Lower bounds from spin-reflection positivity for 2,6-naphthoquinodimethane in the Pariser–Parr–Pople model

The molecule is C₁₂H₁₀, with the SMILES C=C1C=CC2=CC(=C)C=CC2=C1. Its 12 carbons, numbered in that order, have one π orbital each, and the 13 bonds are 1–2–…–8, 9–10–11–12, 2–12, 5–11 and 7–9. The Hamiltonian is H = −Σ tᵢⱼhᵢⱼ + U Σ nᵢ↑nᵢ↓ + Σ Vᵢⱼ(nᵢ − 1)(nⱼ − 1), where hᵢⱼ = Σσ (c†ᵢσ cⱼσ + h.c.) hops along a bond. The hopping tᵢⱼ is 2.6 eV on 1–2, 3–4, 5–6, 7–8, 9–10 and 11–12, and 2.2 eV on the other bonds, with U = 11.26 eV. The geometry is idealized as flat, with bonds of 1.4 Å, regular rings and radial bonds from the rings. The last sum has each pair of atoms once. At r Å apart, Vᵢⱼ is Ohno's form U/√(1 + (Ur/14.4)²) rounded to 0.01 eV, which at the shortest distances gives 7.59 eV at 1.40 Å, 5.25 eV at 2.425 Å and 4.68 eV at 2.80 Å.

E(M) is the lowest energy of this finite lattice model with 12 π electrons and Sᶻ = M, that is, with total spin at least M. We certify these energies and the spin gap.

Bounds are rounded outwards (lower ones down, upper ones up), unless marked ≈. Differences and percentages come from the printed numbers, and errors marked < are rounded up.

Atoms 1, 3, 5, 7, 10 and 12 form one sublattice, against six in the other, and we start from half the difference, M = 0. Exchange particles and holes for the down spins, with a sign on one sublattice. A state becomes a 924×924 matrix W, indexed by the occupations a of six up electrons and b of six down holes. H acts as L(W) = TW + WT + D∘W, where T is the spinless hopping, ∘ multiplies entries, and D(a, b) = ½Σᵢⱼ Vᵢⱼ(aᵢ − bᵢ)(aⱼ − bⱼ) with Vᵢᵢ = 11.26 eV. Moving one electron from atom 1 to 2 costs D = 11.26 − 7.59 = 3.67 eV. The matrix V has no eigenvalue below 1.62 eV, so the cross term −a·Vb is minus a Gram matrix.

Replacing a Hermitian W by |W| can't raise that term and changes no other, so some lowest state has W₀ ⪰ 0 (Lieb). If W ≻ 0 and L(W) ⪰ eW, then E(0) tr(W₀W) = tr(W₀L(W)) ≥ e tr(W₀W). This matrix form of Barta's bound needs only 924×924 factorizations for 853,776 amplitudes. The Hückel levels are ±5.556, ±4.380, ±3.298, ±3.072, ±1.908 and ±0.657 eV. W = 1 has L(W) = 2T, so the lowest six give e ≈ 2×(−18.871) = −37.742 eV. The best determinant found gives −25.45579 eV and a converged Lanczos vector −27.22715 eV. Errors below are measured from the latter, as shares of the correlation energy between the two, 1.77136 eV.

The matrix exp(−βT) is a projected spin-density-wave state, and multiplying its entries by exp(−gD), a Jastrow factor, keeps it positive (β and g are in 1/eV). With tr W² = 1 and δ = 10⁻⁷ added to the diagonal, the largest e and the Rayleigh quotient bracket E(0) (a dash is below −100):

β | g = 0 | g = 0.02 | g = 0.05 | g = 0.07 | g = 0.1
0.3 | [−38, −24.5] | [−29.9, −24.2] | [−29.2, −23.5] | [−29.5, −22.9] | [−30.1, −21.9]
0.5 | [–, −25.9] | [−75, −26.28] | [−30.8, −26.37] | [−28.21, −26.23] | [−29.0, −25.7]
0.7 | [–, −25.8] | [–, −26.41] | [−45, −26.87] | [−30.5, −26.94] | [−29.2, −26.75]
1.5 | [–, −25.1] | [–, −25.9] | [−75, −26.70] | [−59, −26.96] | [−47, −27.04]
3 | [–, −24.7] | [–, −25.6] | [–, −26.47] | [–, −26.79] | [–, −26.93]
10 | [–, −24.6] | [–, −25.5] | [–, −26.43] | [–, −26.75] | [–, −26.90]

The best lower bound here, at β = 0.5 and g = 0.07, errs by 55%, and the best upper bound, at β = 1.5 and g = 0.1, by 11%. The latter state's own lower bound is worse than that of W = 1. Lanczos vectors grown from W = 1 needn't be positive, so δ is tuned for their lower bounds.

steps | least eigenvalue of W | δ | E(0) ≥ | error | E(0) ≤ | error
4 | −0.04 | 0.1 | −32.52 | 299% | −21.081 | 347%
8 | −0.01 | 0.1 | −28.76 | 87% | −26.564 | 37%
12 | −0.004 | 0.03 | −29.90 | 151% | −27.177 | 2.8%
16 | −6×10⁻⁴ | 0.01 | −29.64 | 136% | −27.2220 | 0.29%
24 | −6×10⁻⁵ | 0.001 | −27.57 | 19% | −27.22712 | 0.0017%
32 | −5×10⁻⁶ | 3×10⁻⁵ | −27.2352 | 0.45% | −27.22715 | <0.0006%

After 87 Lanczos steps, W's eigenvalues begin 0.880, 0.330, 0.169, 0.131 and 0.120, and two of the 924 are below 10⁻⁷. With δ = 10⁻⁹ it proves −27.22716 ≤ E(0) ≤ −27.22715 eV, in 7.2 s. Other sectors go the same way.

M | size of W | free electrons | E(M) ≥ | E(M) ≤ | E(M) − E(M − 1)
0 | 924 | −37.742 | −27.2272 | −27.2271 | –
1 | 792 | −36.428 | −26.2891 | −26.2890 | [0.9380, 0.9382]
2 | 495 | −32.612 | −23.2563 | −23.2562 | [3.0327, 3.0329]
3 | 220 | −26.468 | −18.6221 | −18.6220 | [4.6341, 4.6343]
4 | 66 | −19.872 | −13.4290 | −13.4289 | [5.1930, 5.1932]
5 | 12 | −11.112 | −7.2941 | −7.2940 | [6.1348, 6.1350]
6 | 1 | 0.000 | 0.0000 | 0.0000 | [7.2940, 7.2941]

So the ground state is a singlet, and the lowest state of higher spin is 0.9380 to 0.9382 eV above it, against 1.314 eV for free electrons.